Casimir inequalities for the spin-½ Heisenberg double comb

Each cell n ∈ ℤ has spins aₙ, bₙ and cₙ of length ½ (ħ = 1), and

H = Σₙ [2 bₙ·bₙ₊₁ − aₙ·bₙ − bₙ·cₙ].

Bound the ground-state energy per cell, e, in exact rationals by adding angular momenta.

Bounds and percentage ranges are rounded outwards (lower ends down, upper ends up). The gap and percentages come from the printed bounds.

Averaged over n, let x = ⟨bₙ·bₙ₊₁⟩ and y = ⟨aₙ·bₙ + bₙ·cₙ⟩/2, so that e = 2x − 2y. A block here is two groups of spins, with one coupling inside each and one between them. The pairs in a group of total length A add up to [A(A + 1) − Σs(s + 1)]/2, and groups of lengths A ≥ B have a scalar product in [−B(A + 1), AB]. A block's lowest level, averaged over its images under the lattice's symmetries, is a linear inequality on the means, and a linear program combines these.

Single bonds give x ≥ −3/4 and y ≤ 1/4, so e ≥ −3/2 − 1/2 = −2.

Blocks of three spins:
- b₂·(b₁ + b₃) ≥ −½×(1 + 1), so x ≥ −1/2 (the last optimum had −3/4).
Then e = 2x − 2y ≥ −1 − 1/2 = −3/2 = −1.5. An optimal point is x = −1/2, y = 1/4. Such blocks of four, five or six gain nothing in x and y alone.

All two-group blocks of up to six among seven consecutive spins (ordered a₁, b₁, c₁, a₂, …), with 10 unknowns, stay at −3/2.

From above, take products of blocks in which two groups at full length are coupled to their least total spin. The projection theorem gives the moments, and a bond between blocks has their product. Periods of 1, 2 and 3 cells were searched.
- Single spins, repeated every two cells: point a₁, b₁, c₁ up and a₂, b₂, c₂ down. Then x = −1/4 and y = 1/4, so e ≤ −1.
- Pairs: nothing lower was found.
- Up to five spins: nothing lower was found.

Numerically, locally translation-invariant density matrices on 11 spins certify e ≥ −1.291 (0.9 s for the best cluster tried), and a matrix-product state of bond dimension 32 certifies e ≤ −1.247 (1 s). The gap between the rational bounds −3/2 and −1 is 0.500, about 40% of |e| ≈ 1.247. By the numerical bounds, the rational lower bound's own error is 41 to 51% of that gap.

The matrix-product state has x = −0.405 and y = 0.219 (uncertified). Its excess over −3/2 is the sum of each inequality's slack times its multiplier:

inequality | slack | multiplier | product
x ≥ −1/2 | 0.095 | 2 | 0.190
y ≤ 1/4 | 0.031 | 2 | 0.062

These products, from the rounded means, add up to 0.252.